Local energies for hard-core bosons on a graph of six sites and seven bonds

The bonds ⟨ij⟩ are 1–2, 1–3, 2–4, 3–5, 3–6, 4–5, 4–6. N bosons, at most one to a site, have H = Σ [V nᵢnⱼ − t(bᵢ†bⱼ + bⱼ†bᵢ)]. Enclose the lowest eigenvalue E₀ for
  (a) N = 4; t = 2; V = 3
  (b) N = 4; t = 2 on 1–3, 2–4 and 1 elsewhere; V = 6 on 1–2, 3 on 1–3, 2–4 and 2 elsewhere
  (c) N = 4; t = 1; V = 8

Bounds are rounded outwards (lower ones down, upper ones up). Percentages come from the rounded numbers as printed.

(a) No off-diagonal element is positive, so by Perron–Frobenius some ground state is nonnegative and has every symmetry. Up to the site permutations (5 6) and (1 2)(3 4), the amplitudes (with their weights) are ψ₁ on 111100 (1), ψ₂ on 111010 (4), ψ₃ on 110011 (1), ψ₄ on 101110 (4), ψ₅ on 101011 (2), ψ₆ on 100111 (2), ψ₇ on 001111 (1). The weight w counts the configurations that share an amplitude. H is symmetric for the squared norm Σ wψ², and ⟨H⟩ = Σ wψ(Hψ)/Σ wψ². On the amplitudes, H acts as
  (Hψ)₁ = 9ψ₁ − 8ψ₂
  (Hψ)₂ = −2ψ₁ + 9ψ₂ − 2ψ₃ − 2ψ₄
  (Hψ)₃ = −8ψ₂ + 3ψ₃ − 4ψ₆
  (Hψ)₄ = −2ψ₂ + 7ψ₄ − 2ψ₅ − 2ψ₆
  (Hψ)₅ = −4ψ₄ + 9ψ₅ − 2ψ₆
  (Hψ)₆ = −2ψ₃ − 4ψ₄ − 2ψ₅ + 6ψ₆ − 2ψ₇
  (Hψ)₇ = −4ψ₆ + 12ψ₇
The row sums are 1, 3, −9, 1, 3, −4, 8, so E₀ ≥ −9 (Gershgorin).

For any positive ψ, the lowest level is a weighted average of the entry-by-entry ratios Hψ/ψ, as the overlap of ψ with that nonnegative ground state shows. So the least ratio is a lower bound (Barta), while ⟨H⟩ is an upper bound. ψ = (1, 1, 3, 1, 1, 2, 1) gives Hψ = (1, −1, −7, −1, 1, −2, 4), with ratios of about 1, −1, −2.33, −1, 1, −1, 4. The least gives E₀ ≥ −7/3 ≥ −2.3334, and ⟨H⟩ = (1 − 4 − 21 − 4 + 2 − 8 + 4)/(1 + 4 + 9 + 4 + 2 + 8 + 1) = −30/29 ≤ −1.0344.

ψ = (5, 6, 20, 5, 4, 10, 3) gives Hψ = (−3, −6, −28, −5, −4, −14, −4), with ratios of about −0.6, −1, −1.4, −1, −1, −1.4, −1.33. The least gives E₀ ≥ −7/5 = −1.4, and ⟨H⟩ = (−15 − 144 − 560 − 100 − 32 − 280 − 12)/(25 + 144 + 400 + 100 + 32 + 200 + 9) = −1143/910 ≤ −1.2560.

ψ = (19, 24, 84, 20, 16, 42, 13) gives Hψ = (−21, −30, −108, −24, −20, −54, −12), with ratios of about −1.11, −1.25, −1.29, −1.2, −1.25, −1.29, −0.92. The least gives E₀ ≥ −9/7 ≥ −1.2858, and ⟨H⟩ = (−399 − 2880 − 9072 − 1920 − 640 − 4536 − 156)/(361 + 2304 + 7056 + 1600 + 512 + 3528 + 169) ≤ −1.2622.

Hence −1.2858 ≤ E₀ ≤ −1.2622, a gap of 0.55% of the trial energy's depth below the best unsymmetrized configuration (at 3). Numerically (uncertified) E₀ ≈ −1.2625, so the lower bound has 99% of the slack.

(b) Now
  (Hψ)₁ = 12ψ₁ − 4ψ₂
  (Hψ)₂ = −ψ₁ + 11ψ₂ − ψ₃ − 2ψ₄
  (Hψ)₃ = −4ψ₂ + 6ψ₃ − 4ψ₆
  (Hψ)₄ = −2ψ₂ + 6ψ₄ − ψ₅ − ψ₆
  (Hψ)₅ = −2ψ₄ + 7ψ₅ − ψ₆
  (Hψ)₆ = −2ψ₃ − 2ψ₄ − ψ₅ + 4ψ₆ − 2ψ₇
  (Hψ)₇ = −4ψ₆ + 8ψ₇
The row sums are 8, 7, −2, 2, 4, −3, 4, so E₀ ≥ −3.

ψ = (1, 1, 4, 2, 2, 5, 3) gives Hψ = (8, 2, 0, 3, 5, 0, 4), with ratios of about 8, 2, 0, 1.5, 2.5, 0, 1.33. The least gives E₀ ≥ 0, and ⟨H⟩ = (8 + 8 + 24 + 20 + 12)/(1 + 4 + 16 + 16 + 8 + 50 + 9) = 9/13 ≤ 0.6924.

ψ = (2, 3, 16, 6, 5, 19, 10) gives Hψ = (12, 3, 8, 6, 4, 7, 4), with ratios of about 6, 1, 0.5, 1, 0.8, 0.37, 0.4. The least gives E₀ ≥ 7/19 ≥ 0.3684, and ⟨H⟩ = (24 + 36 + 128 + 144 + 40 + 266 + 40)/(4 + 36 + 256 + 144 + 50 + 722 + 100) = 339/656 ≤ 0.5168.

ψ = (3, 8, 48, 16, 14, 58, 31) gives Hψ = (4, 5, 24, 8, 8, 28, 16), with ratios of about 1.33, 0.625, 0.5, 0.5, 0.57, 0.48, 0.52. The least gives E₀ ≥ 14/29 ≥ 0.4827, and ⟨H⟩ = (12 + 160 + 1152 + 512 + 224 + 3248 + 496)/(9 + 256 + 2304 + 1024 + 392 + 6728 + 961) = 2902/5837 ≤ 0.4972.

Hence 0.4827 ≤ E₀ ≤ 0.4972, a gap of 0.41% of the trial energy's depth below the best unsymmetrized configuration (at 4). Numerically E₀ ≈ 0.4970, so the lower bound has 99% of the slack.

(c) Now
  (Hψ)₁ = 24ψ₁ − 4ψ₂
  (Hψ)₂ = −ψ₁ + 24ψ₂ − ψ₃ − ψ₄
  (Hψ)₃ = −4ψ₂ + 8ψ₃ − 2ψ₆
  (Hψ)₄ = −ψ₂ + 23ψ₄ − ψ₅ − ψ₆
  (Hψ)₅ = −2ψ₄ + 24ψ₅ − ψ₆
  (Hψ)₆ = −ψ₃ − 2ψ₄ − ψ₅ + 16ψ₆ − ψ₇
  (Hψ)₇ = −2ψ₆ + 32ψ₇
The row sums are 20, 21, 2, 20, 21, 11, 30, so E₀ ≥ 2.

ψ = (1, 1, 5, 1, 1, 1, 1) gives Hψ = (20, 17, 34, 20, 21, 7, 30), with ratios 20, 17, 6.8, 20, 21, 7, 30. The least gives E₀ ≥ 34/5 = 6.8, and ⟨H⟩ = (20 + 68 + 170 + 80 + 42 + 14 + 30)/(1 + 4 + 25 + 4 + 2 + 2 + 1) = 424/39 ≤ 10.8718.

ψ = (1, 1, 13, 1, 1, 2, 1) gives Hψ = (20, 9, 96, 19, 20, 15, 28), with ratios of about 20, 9, 7.38, 19, 20, 7.5, 28. The least gives E₀ ≥ 96/13 ≥ 7.3846, and ⟨H⟩ = (20 + 36 + 1248 + 76 + 40 + 60 + 28)/(1 + 4 + 169 + 4 + 2 + 8 + 1) = 1508/189 ≤ 7.9789.

ψ = (1, 4, 64, 1, 1, 8, 1) gives Hψ = (8, 30, 480, 10, 14, 60, 16), with ratios 8, 7.5, 7.5, 10, 14, 7.5, 16. The least gives E₀ ≥ 15/2 = 7.5, and ⟨H⟩ = (8 + 480 + 30720 + 40 + 28 + 960 + 16)/(1 + 64 + 4096 + 4 + 2 + 128 + 1) = 8063/1074 ≤ 7.5075.

Hence 7.5 ≤ E₀ ≤ 7.5075, a gap of 1.5% of the trial energy's depth below the best unsymmetrized configuration (at 8). Numerically E₀ ≈ 7.50499, so the lower bound has 67% of the slack.